Proving which of two geometries is lower: nitrogen dioxide with its N–O3 bond stretched to 1.55 Å, in 6-31G

A. Nitrogen dioxide (NO₂, SMILES O=N[O], with its heavy atoms numbered from the left). Its nuclei are fixed at these points, in Å:
O1 0.168 −1.097 0
N −0.295 −0.01 0
O3 0.09 1.106 0
We keep 17 electrons in 24 localized ROHF/6-31G orbitals of the doublet, and freeze 6 core electrons. They are 8 filled, 1 half filled, 3 empty valence and 12 outer. Its Hartree–Fock energy is −203.90007 hartree.

B. Nitrogen dioxide (NO₂, SMILES O=N[O], with its heavy atoms numbered from the left), with its N–O3 bond stretched from 1.18 to 1.55 Å. The nuclei that differ from A's are at O3 0.211 1.454 0. We keep 17 electrons in 24 localized ROHF/6-31G orbitals of the doublet, and freeze 6 core electrons. They are 8 filled, 1 half filled, 3 empty valence and 12 outer. Its Hartree–Fock energy is −203.84788 hartree.

Each has a Hamiltonian H in its orbitals, defined by its integrals rounded to doubles. Let E(A) and E(B) be their lowest doublet energies, in this finite basis and not the continuum. They are in millihartree, each measured from its own Hartree–Fock energy as rounded above. Hartree–Fock means the solution that our iterations reach, which need not be the lowest. Bounds are proved, rounding errors included, and other numbers are only computed. The bounds on each energy are rounded outwards, and their sums and differences come from the printed numbers. A solve can stop short of its optimum, usually by under 0.1 millihartree, so two solves of the same program can differ slightly. We want the change in total energy from A to B, with the nuclei fixed. Hartree–Fock puts it at 52.19, so it is D = 52.19 + E(B) − E(A).

To gauge the correlation, we look at some of the strongest pair excitations, which move both electrons of a filled orbital i to an empty one a. Each couples to Hartree–Fock by K = (ia|ia) and lies Δ above it, so mixing in that one alone changes the energy by Δ/2 − √(Δ²/4 + K²).
A. Pair excitations: πz(N–O3) → πz*(O1–N–O3) has K = 139 and Δ = 1021, which give −18.6; πz(O1–N) → πz*(O1–N–O3) has K = 139 and Δ = 1021, which give −18.6.
B. Pair excitations: πz(O1–N) → πz*(O1–N) has K = 176 and Δ = 848, which give −35.1; σ(O1–N) → σ*(O1–N) has K = 202 and Δ = 3009, which give −13.5.

A lower bound L comes from a semidefinite program that writes H − L as a sum of squares, plus terms that vanish at this electron number and spin. The P, Q and G conditions supply the squares O†O in which O is a sum of terms a_p a_q (P), of terms a†_p a†_q (Q), or of terms a†_p a_q and a constant (G). The T2′ condition supplies (C + u)†(C + u) + (C + v)(C + v)†, whose three-body parts cancel. Here C is a sum of cubic terms a†_p a_q a_r, and u and v are sums of single annihilators. We take the state with S_z = S, and use the terms of T2′ that change S_z by ½. The dual program minimizes the energy over one- and two-electron density matrices that give the vanishing terms a zero mean and no allowed square a negative one. No real state need have these relaxed density matrices. A square's mean is a quadratic form in its coefficients, so each condition says that this form's matrix has no negative eigenvalue. To write it, we normal-order the terms with respect to Hartree–Fock, and count distinct products of spin-orbital operators as orthonormal.

Upper bounds come from selected-CI trial states. For each energy we try two or more choices of orbitals and starting point, suggested by a rough solve with T2′ in full, and keep the most promising.

Errors don't cancel when we bound each energy separately: a lower bound on D needs lower bounds on the energies that it adds and upper bounds on those that it subtracts. We first compute a series of bounds on each energy, from cheap to costly. To see which of them matter for D, we then start from the cheapest and bring in the others one at a time. Each step goes where the slack is, as judged from the bounds already in use. We estimate each energy as its trial state's plus the second-order perturbation correction, and a bound's slack as its distance from that estimate. If a lower bound passes the estimate, we measure the slack from that bound instead. Where a second-order correction has too many terms to sum, we estimate it from a random sample of them. Until the sign of D is proved, we aim to prove the sign of its present estimate. A lower bound is raised by allowing T2′ on more index triples pqr, with any u and v. Occupied means filled or half filled in Hartree–Fock, and outer orbitals are the empty ones beyond the valence shells. We give the lowest eigenvalue of that T2′ matrix at the previous lower bound's relaxed density matrices, in thousandths. A negative eigenvalue is a violation, and any above −0.05 is shown as 0.

We start with the smallest trial states, and the lower bounds from P, Q and G alone:
energy | determinants | in | upper bound | correction | estimate | lower bound
E(A) | 3,000 | localized orbitals | −329.50 | −64.11 | −393.61 | −495.89
E(B) | 996 | natural orbitals | −260.47 | −176.37 | −436.84 | −545.41
So D ≥ 52.19 − 545.41 + 329.50 = −163.72 and D ≤ 52.19 − 260.47 + 495.89 = 287.61, and we estimate D ≈ 8.96.

Step 1, aiming to prove D > 0. The slack that we can reduce is 64.11 above E(A) and 108.57 below E(B).
We take the next lower bound on E(B), which allows T2′ on the 4374 triples with at least two indices occupied, where the lowest eigenvalue is −40.4. Then E(B) ≥ −497.84, which gains 47.57.
So D ≥ 52.19 − 497.84 + 329.50 = −116.15.

Step 2, aiming to prove D > 0. The slack that we can reduce is 64.11 above E(A) and 61.00 below E(B).
We take the next trial state for E(A), of about 15,000 determinants. Then E(A) ≤ −360.57, which gains 31.07, and the correction of −33.98 makes the estimate −394.55.
So D ≥ 52.19 − 497.84 + 360.57 = −85.08.

Step 3, aiming to prove D > 0. The slack that we can reduce is 33.98 above E(A) and 61.00 below E(B).
We take the next lower bound on E(B), which allows T2′ on the 10449 triples with at least one index occupied, where the lowest eigenvalue is −18.5. Then E(B) ≥ −445.01, which gains 52.83.
So D ≥ 52.19 − 445.01 + 360.57 = −32.25.

Step 4, aiming to prove D > 0. The slack that we can reduce is 33.98 above E(A) and 8.17 below E(B).
We take the next trial state for E(A), of about 300,000 determinants. Then E(A) ≤ −385.51, which gains 24.94, and the correction of −10.60 makes the estimate −396.11.
So D ≥ 52.19 − 445.01 + 385.51 = −7.31.

Step 5, aiming to prove D > 0. The slack that we can reduce is 10.60 above E(A) and 8.17 below E(B).
We take the next trial state for E(A), of about 1.5 million determinants. Then E(A) ≤ −391.82, which gains 6.31, and the correction of −4.33 makes the estimate −396.15.
So D ≥ 52.19 − 445.01 + 391.82 = −1.00.

Step 6, aiming to prove D > 0. The slack that we can reduce is 4.33 above E(A) and 8.17 below E(B).
We take the next lower bound on E(B), which allows T2′ on all 13824 triples, where the lowest eigenvalue is −3.7. Then E(B) ≥ −438.70, which gains 6.31.
So D ≥ 52.19 − 438.70 + 391.82 = 5.31.

That proves that A lies below B. We go on to narrow the interval.

Step 7. The slack that we can reduce is 99.74 below E(A), 4.33 above E(A) and 176.37 above E(B).
We take the next trial state for E(B), of about 5,000 determinants. Then E(B) ≤ −343.90, which gains 83.43, and the correction of −92.67 makes the estimate −436.57.
So D ≤ 52.19 − 343.90 + 495.89 = 204.18.

Step 8. The slack that we can reduce is 99.74 below E(A), 4.33 above E(A) and 92.67 above E(B).
We take the next lower bound on E(A), which allows T2′ on the 4374 triples with at least two indices occupied, where the lowest eigenvalue is −29.2. Then E(A) ≥ −446.03, which gains 49.86.
So D ≤ 52.19 − 343.90 + 446.03 = 154.32.

Step 9. The slack that we can reduce is 49.88 below E(A), 4.33 above E(A) and 92.67 above E(B).
We take the next trial state for E(B), of about 50,000 determinants. Then E(B) ≤ −393.76, which gains 49.86, and the correction of −39.23 makes the estimate −432.99.
So D ≤ 52.19 − 393.76 + 446.03 = 104.46.

Step 10. The slack that we can reduce is 49.88 below E(A), 4.33 above E(A) and 39.23 above E(B).
We take the next lower bound on E(A), which allows T2′ on the 10449 triples with at least one index occupied, where the lowest eigenvalue is −10.2. Then E(A) ≥ −403.85, which gains 42.18.
So D ≤ 52.19 − 393.76 + 403.85 = 62.28.

Step 11. The slack that we can reduce is 7.70 below E(A), 4.33 above E(A) and 39.23 above E(B).
We take the next trial state for E(B), of about 250,000 determinants. Then E(B) ≤ −410.39, which gains 16.63, and the correction of −20.70 makes the estimate −431.09.
So D ≤ 52.19 − 410.39 + 403.85 = 45.65.

Step 12. The slack that we can reduce is 7.70 below E(A), 4.33 above E(A) and 20.70 above E(B).
We take the next trial state for E(B), of about 1.2 million determinants. Then E(B) ≤ −421.76, which gains 11.37, and the correction of −10.93 makes the estimate −432.69.
So D ≤ 52.19 − 421.76 + 403.85 = 34.28.

Step 13. The slack that we can reduce is 7.70 below E(A), 4.33 above E(A) and 10.93 above E(B).
We take the next trial state for E(B), of about 2 million determinants. Then E(B) ≤ −424.11, which gains 2.35, and the correction of −7.77 makes the estimate −431.88.
So D ≤ 52.19 − 424.11 + 403.85 = 31.93.

Step 14. The slack that we can reduce is 7.70 below E(A) and 4.33 above E(A).
We take the next lower bound on E(A), which allows T2′ on all 13824 triples, where the lowest eigenvalue is −2.3. Then E(A) ≥ −400.01, which gains 3.84.
So D ≤ 52.19 − 424.11 + 400.01 = 28.09.

Step 15. The slack that we can reduce is 4.33 above E(A).
We take the next trial state for E(A), of about 2.3 million determinants. Then E(A) ≤ −392.83, which gains 1.01, and the correction of −3.26 makes the estimate −396.09.
So D ≥ 52.19 − 438.70 + 392.83 = 6.32.

In the end 6.32 ≤ D ≤ 28.09, which is about 4.0 to 17.6 kcal/mol. The estimated slack that remains is 10.74 in the lower bounds and 11.03 in the upper bounds.